Certified correlations of the spin-(1, ½) Heisenberg chain with four-spin exchange

Each cell n ∈ ℤ has spins aₙ and bₙ of lengths 1 and ½ (ħ = 1), and

H = Σₙ [aₙ·bₙ + bₙ·aₙ₊₁ + 0.25 [(aₙ·bₙ)(aₙ₊₁·bₙ₊₁) + (bₙ·aₙ₊₁)(bₙ₊₁·aₙ₊₂)]].

Bound the mean of O = aₙ·bₙ₊₁, averaged over n, in every ground state, and then other correlations.

Bounds are rounded outwards (lower ones down, upper ones up). Widths come from the printed bounds.

The spectrum of O runs from −1 to 0.5. A matrix-product state of bond dimension χ = 48 has energy at most U = −1.18913 per cell. A ground state of H is a trial state for H + tΣₙO, so if that operator's energy is at least L(t), then t⟨O⟩ ≥ L(t) − U.

For t = 0.25, that operator is the sum of the translates of

K = 0.04 a₁·b₁ + 0.78 a₂·b₂ + 0.18 a₃·b₃ + 0.22 b₁·a₂ + 0.78 b₂·a₃ + 0.06 (a₁·b₁)(a₂·b₂) + 0.19 (a₂·b₂)(a₃·b₃) + 0.25 (b₁·a₂)(b₂·a₃) + 0.26 a₁·b₂ − 0.01 a₂·b₃.

The lowest sectors of K begin at −1.300 for total spin 3/2, −1.287 for 5/2 and −1.268 for 7/2. So ⟨O⟩ ≥ (−1.300 + 1.18913)/0.25 ≥ −0.444.

For t = −0.25, take

K = 0.2 a₁·b₁ + 0.6 a₂·b₂ + 0.2 a₃·b₃ + 0.4 b₁·a₂ + 0.6 b₂·a₃ + 0.1 (a₁·b₁)(a₂·b₂) + 0.15 (a₂·b₂)(a₃·b₃) + 0.25 (b₁·a₂)(b₂·a₃) − 0.1 a₁·b₂ − 0.15 a₂·b₃.

The lowest sectors of K begin at −1.156 for total spin ½, −1.171 for 3/2 and −1.146 for 5/2. So ⟨O⟩ ≤ (−1.171 + 1.18913)/(−0.25) ≤ −0.072.

Averaged over translations, any state's density matrix on the consecutive sites b₁, a₂, b₂, a₃, b₃, a₄, b₄, a₅, b₅ (written b₁…b₅) has equal marginals on its first and last seven spins. Minimizing the energy over all such matrices, at round values of t picked with hindsight from the optimization below, gives:

t | L(t) | ⟨O⟩
−0.05 | −1.1758 | ≤ −0.266
−0.02 | −1.18366 | ≤ −0.273
−0.01 | −1.18646 | ≤ −0.267
0.01 | −1.19230 | ≥ −0.317
0.02 | −1.19533 | ≥ −0.310
0.05 | −1.2049 | ≥ −0.316

With t optimized for each side (in places only coarsely), and shown rounded, the interval closes as follows. Each row rests on separate certificates, which are not printed. Widths are fractions of the operator's spectral range.

best cluster tried of each length, by L(0) | L(0) | best t found (lower, upper) | ⟨O⟩ | width | time
b₁…b₃ | −1.1959 | 0.077, −0.052 | −0.601 to −0.207 | 26% | 0.1 s
a₁…b₃ | −1.1921 | 0.096, −0.04253 | −0.408 to −0.252 | 10% | 0.1 s
a₁…a₄ | −1.18982 | 0.042, −0.0378 | −0.334 to −0.261 | 4.9% | 0.3 s
a₁…b₄ | −1.18972 | 0.039, −0.028 | −0.332 to −0.269 | 4.2% | 2 s
b₁…b₅ | −1.18935 | 0.028, −0.020 | −0.310 to −0.273 | 2.5% | 17 s

Without any U, b₁…b₅ allows −1 to 0.5; with U = −0.87499 (χ = 1), −0.838 to 0.455; with U = −1.1841 (χ = 2), −0.378 to −0.201; with U = −1.18877 (χ = 4), −0.323 to −0.261 (valid, but not optimal).

The same method bounds other means. The last two columns, from the density matrix that gives L(0) and from the trial state, are uncertified.

operator | spectral range | proved on b₁…b₅ | width | at L(0) | trial state
aₙ·bₙ | 1.5 | −0.733 to −0.707 | 1.7% | −0.720 | −0.719
(aₙ·bₙ)(aₙ₊₁·bₙ₊₁) | 1.5 | 0.479 to 0.522 | 2.9% | 0.500 | 0.500
aₙ·aₙ₊₁ | 3 | 0.799 to 0.830 | 1.0% | 0.815 | 0.811
bₙ·bₙ₊₁ | 1 | 0.1743 to 0.1841 | 0.98% | 0.1793 | 0.1779
aₙ·bₙ₊₁ | 1.5 | −0.310 to −0.273 | 2.5% | −0.292 | −0.286
aₙ·aₙ₊₂ | 3 | 0.649 to 0.706 | 1.9% | 0.681 | 0.662
bₙ·bₙ₊₂ | 1 | 0.089 to 0.114 | 2.5% | 0.104 | 0.097
aₙ·bₙ₊₂ | 1.5 | −0.279 to −0.213 | 4.4% | −0.255 | −0.232
aₙ·aₙ₊₃ | 3 | 0.579 to 0.727 | 4.9% | 0.685 | 0.615

These averages over n have consequences. The spins aₙ and bₙ are entangled for at least some n, as −0.707 < −0.5, the limit for separable states.